He⁺ in a spherical cavity with a screening cloud: local-energy bounds

In atomic units, H = −½∇² − 2/r + 0.3 − 0.004r² acts in the 3D continuum region r < 5, with ψ = 0 at r = 5. The terms after the first two are the potential of a uniform cloud of charge −1 that fills the ball. Bound E, the lowest level with ℓ = 2, from both sides. Levels are counted within that sector.

Bounds, including intermediate ones, are rounded outwards (lower ones down, upper ones up). Gaps and shortfalls come from the printed numbers.

The terms 0.3 − 0.004r² are at least 0.2. Removing the wall at r = 5 lowers every level, to the Coulomb level n = 2 + 1 = 3, so E ≥ −2²/(2·3²) + 0.2 ≥ −0.02223. A share 0.58 of the kinetic energy holds −2/r above its level n = 3, −(2/9)/0.58. The other 0.42 sees the empty cavity, whose lowest level exceeds 0.6643, so E ≥ 0.42·0.6643 − (2/9)/0.58 + 0.2 ≥ 0.09586. The tangent 2/r ≤ (75/32)/r² + 32/75 turns the empty cavity's Bessel order 5/2 into 5/4. That function's first positive zero exceeds 4.165, so E ≥ 4.165²/50 − 32/75 + 0.2 ≥ 0.1202.

Put r = 5x and write the radial function as r² f(x). On 0 < x < 1,
  Hf = [−x f″ − 6f′ − (20 − 15x + 5x³)f]/(50x).
The boundary condition is f(1) = 0. If f > 0 inside, E lies between the extremes of the local energy e = Hf/f (Barta). For e to stay finite, f needs f′(0) = −(10/3)f(0) (the cusp) and f″(1) = −6f′(1).

For f = a₀ + a₁x + a₂x² + a₃x³ that means 10a₀ + 3a₁ = 0, a₀ + a₁ + a₂ + a₃ = 0 and 3a₁ + 7a₂ + 12a₃ = 0, so f = 15 − 50x + 54x² − 19x³ = (1 − x)(15 − 35x + 19x²). It has a zero between 0 and 3/4, since f(3/4) = −9/64, and gives no bound.

Degree 5 allows:
  f = (1 − x)(12 − 28x + 30x² − 17x³ + 4x⁴) = 12 − 40x + 58x² − 47x³ + 21x⁴ − 4x⁵,
  f′ = −40 + 116x − 141x² + 84x³ − 20x⁴,
  f″ = 116 − 282x + 252x² − 80x³,
  50x·Hf = 168x − 632x² + 994x³ − 725x⁴ + 105x⁵ + 175x⁶ − 105x⁷ + 20x⁸,
  e = (168 − 464x + 530x² − 195x³ − 90x⁴ + 85x⁵ − 20x⁶)/(600 − 1400x + 1500x² − 850x³ + 200x⁴).
Expand both polynomials in x^j(1 − x)^(6 − j):
j | numerator | denominator | ratio
0 | 168 | 600 | 0.2800
1 | 544 | 2200 | 0.2473
2 | 730 | 3500 | 0.2086
3 | 645 | 3150 | 0.2048
4 | 385 | 1650 | 0.2333
5 | 128 | 450 | 0.2844
6 | 14 | 50 | 0.2800
The denominators are positive, so f has no other zero and e is a weighted mean of the ratios. Rows 3 and 5, rounded outwards, prove 0.2047 ≤ E ≤ 0.2845. Subdivision sharpens that to 0.2250 ≤ E ≤ 0.2803, with e least near x = 0.53.

Degree 7 does better:
  f = (1 − x)(258 − 602x + 687x² − 506x³ + 247x⁴ − 73x⁵ + 10x⁶) = 258 − 860x + 1289x² − 1193x³ + 753x⁴ − 320x⁵ + 83x⁶ − 10x⁷,
  f′ = −860 + 2578x − 3579x² + 3012x³ − 1600x⁴ + 498x⁵ − 70x⁶,
  f″ = 2578 − 7158x + 9036x² − 6400x³ + 2490x⁴ − 420x⁵,
  50x·Hf = 3024x − 10048x² + 14797x³ − 12655x⁴ + 5772x⁵ + 345x⁶ − 2320x⁷ + 1450x⁸ − 415x⁹ + 50x¹⁰,
  e = (3024 − 7024x + 7773x² − 4882x³ + 890x⁴ + 1235x⁵ − 1085x⁶ + 365x⁷ − 50x⁸)/(12900 − 30100x + 34350x² − 25300x³ + 12350x⁴ − 3650x⁵ + 500x⁶).
Expand both polynomials in x^j(1 − x)^(8 − j):
j | numerator | denominator | ratio
0 | 3024 | 12900 | 0.234419
1 | 17168 | 73100 | 0.234856
2 | 43277 | 184850 | 0.234120
3 | 63596 | 271100 | 0.234585
4 | 58915 | 250600 | 0.235096
5 | 34939 | 148650 | 0.235042
6 | 12903 | 55000 | 0.234600
7 | 2712 | 11550 | 0.234805
8 | 246 | 1050 | 0.234286
Rows 2 and 4, rounded outwards, prove 0.234119 ≤ E ≤ 0.235096. Subdivision sharpens that to 0.234285 ≤ E ≤ 0.234832, with e least at x = 1.

The next level in the sector is Δ ≈ 0.838 higher. Polynomials fitted to flatten e about a numerical solution's energy, checked exactly, give:
degree | lower | upper | gap/Δ | seconds
5 | 0.213 | 0.260 | 0.056 | 0.008
7 | 0.23468 | 0.23480 | 1.4e-4 | 0.01
9 | 0.234732 | 0.234746 | 1.7e-5 | 0.02
11 | 0.234738882 | 0.234738973 | 1.1e-7 | 0.02

At E ≈ 0.23474 the eigenfunction's series begins 1 − 3.33x + 4.99x² − 4.62x³ + 2.88x⁴ − 1.12x⁵, and f/258 begins 1 − 3.33x + 5.00x² − 4.62x³ + 2.92x⁴ − 1.24x⁵. The printed f of degree 7 has ⟨r⟩ ≈ 2.956, against 2.955 for the eigenfunction (both uncertified). Its bounds are 6.5e-4 Δ apart, while its mean energy is only 7.1e-9 Δ above E (from unrounded values). The comparison bounds fall short of the best upper bound by 0.31 Δ (free atom), 0.17 Δ (shared kinetic energy) and 0.14 Δ (inverse-square tangent).

Local-energy bounds on the same level with ∂ψ/∂r = −σψ at r = 5:
σ | lower | upper
0 | −0.05656 | −0.05655
0.2 | 0.00319 | 0.00320
2 | 0.16763 | 0.16764
∞ (ψ = 0) | 0.23473 | 0.23474
The level crosses zero between σ = 0 and 0.2.